²⁴Na in the d5/2–s1/2–d3/2 shell model with a contact force, spin 4

²⁴Na is modelled as three protons and five neutrons outside an inert ¹⁶O core, in the finite basis of the orbits 0d5/2, 1s1/2 and 0d3/2 at ε = 0, 0.9 and 5.1 MeV. They interact only through the contact force −C b³ δ(r₁ − r₂), for oscillator orbitals of length b, with C = 60 MeV. Bound E, the lowest of the 3,423 levels with spin I = 4.

Bounds are rounded outwards (lower ones down, upper ones up). Gaps come from the printed numbers, and each set of other percentages is rounded to sum to 100%, counting any unlisted rest.

Diagonal elements of the interaction V, in MeV:
d5/2–d5/2, J = 0…5: −3.00, −1.63, −0.69, −0.91, −0.29, −1.43
d5/2–s1/2, J = 2, 3: −0.48, −1.19 (T = 0) and −0.71, 0 (T = 1)
d5/2–d3/2, J = 1…4: −3.60, −1.43, −0.74, −1.43 (T = 0) and 0, −0.34, 0, −1.14 (T = 1)
s1/2–s1/2, J = 0, 1: −2.44, −2.44
s1/2–d3/2, J = 1, 2: −1.19, −0.71 (T = 0) and 0, −0.48 (T = 1)
d3/2–d3/2, J = 0…3: −2.00, −1.20, −0.40, −1.20
Between J = 0 pairs in d5/2, s1/2, d3/2, V ≈ [−3.00, −1.03, −2.45; −1.03, −2.44, −0.84; −2.45, −0.84, −2.00].

Average over all determinants of protons (d5/2)³, neutrons (d5/2)⁵. Pair counts times means of the unrounded V, isospin 0 then 1, are 8.75·(−1.286) + 19.25·(−0.600) for d5/2–d5/2. With Σε = 0, this centroid, taken without regard to spin, is −22.80.

H is the sum over 28 pairs of V + (ε₁ + ε₂)/7, whose lowest eigenvalues, with their (J, T), are at least −5.109 (0, 1), −5.063 (1, 0), −2.022 (3, 0) and −1.805 (2, 1). So E ≥ 28·(−5.109) ≥ −143.06. By Yang's bound one pair state holds at most 8·18/(2·24) = 3 pairs, so filling the multiplets gives E ≥ 9·(−5.109) + 9·(−5.063) + 10·(−2.022) ≥ −111.77.

Minimizing ⟨H⟩ over two-body density matrices that obey necessary conditions gives a lower bound. Coupled to good angular momentum, the matrix has 63 entries, with ⟨I²⟩ = 20 (which fixes the spin only on average) and ⟨T²⟩ ≥ 2. D, Q and G require ⟨O†O⟩ ≥ 0 for O = aa, a†a† and a†a, and T1 and T2 require ⟨O†O + OO†⟩ ≥ 0 for a†a†a† and a†a†a, in blocks labelled by the rank and isospin of O. Where a row's optimum clearly violates a block not yet imposed, one is named. The last row gives up isospin averaging, to fix exactly Z = 3 valence protons.
conditions | blocks, largest size | E ≥ | gap | violated eigenvalue | time
D | 10, 5 | −99.34 | 1090% | G(1, 0): −4.2 | 40 ms
DQ | 20, 5 | −98.09 | 1071% | G(1, 0): −3.0 | 60 ms
DG | 22, 8 | −38.08 | 138% | T2(3/2, 1/2): −0.22 | 80 ms
DQG | 32, 8 | −38.08 | 138% | T2(3/2, 1/2): −0.22 | 90 ms
+T1 | 45, 22 | −37.41 | 127% | T2(3/2, 1/2): −0.15 | 0.2 s
+T2 | 60, 66 | −33.86 | 72% | – | 1 s
+sharp Z | 64, 130 | −31.89 | 41% | – | 17 s
From above, diagonalization (10,435 states, 0.9 s) gives −29.23. So −31.89 ≤ E ≤ −29.23 MeV, with the lower bound from the +sharp Z row, whose own certificate isn't printed. Gaps to that upper bound are shares of 6.43 MeV, the trial state's gain below the centroid.

In the trial state, the DQG certificate's squares make up its gap of 8.85 MeV (G 69%, D 31%). Of its 12 G blocks, these matter most. Listed, from unrounded values, are the lowest eigenvalue at the DQ optimum, the MeV lost if the block is dropped, its squares' value in the trial state, and the main transitions in its leading square.
block | eigenvalue | loss | value | transitions
(1, 0) | −3.00 | 8.7 | 0.53 | 49% d3/2→d5/2, 28% d3/2→d3/2, 13% s1/2→s1/2
(3, 0) | −1.42 | 5.7 | 1.34 | 40% d3/2→d5/2, 32% d3/2→d3/2, 24% d5/2→d5/2
(1, 1) | −1.02 | 3.8 | 1.96 | 47% d3/2→d5/2, 20% d5/2→d5/2, 16% s1/2→s1/2
(2, 0) | −1.69 | 2.9 | 1.03 | 47% d3/2→s1/2, 25% s1/2→d5/2, 21% d5/2→s1/2
(3, 1) | −0.20 | 0.12 | 0.87 | 35% d5/2→d5/2, 33% d3/2→d5/2, 14% d5/2→s1/2
(2, 1) | −0.35 | 0.096 | 0.26 | 38% d3/2→s1/2, 21% d3/2→d5/2, 17% d3/2→d3/2
(0, 1) | −0.79 | 0.029 | 0.10 | 40% d3/2→d3/2, 39% s1/2→s1/2, 21% d5/2→d5/2

The orbits' occupations (uncertified), and the number of pairs in the fullest J = 0 isotriplet:
optimum | d5/2 | s1/2 | d3/2 | pairs
DQ | 4.49 | 2.00 | 1.51 | 17.57
DQG | 5.35 | 1.76 | 0.89 | 2.04
+T1 | 5.21 | 1.67 | 1.12 | 2.05
+T2 | 5.71 | 1.50 | 0.79 | 2.04
diagonalization | 6.28 | 1.23 | 0.49 | 1.81

The lowest level of each of these spins, with the same H, has these two lower bounds and upper bound:
I | DQG | +T2, proton number fixed exactly | E ≤
0 | −39.59 | −33.98 | −28.77
1 | −39.52 | −33.77 | −29.11
2 | −39.24 | −33.37 | −29.22
3 | −38.76 | −32.74 | −28.91
4 | −38.08 | −31.89 | −29.23
5 | −37.20 | −30.77 | −27.91
6 | −36.11 | −29.33 | −25.53
These figures can't order I = 0, 1, 2, 3, 5 or 6 against I = 4.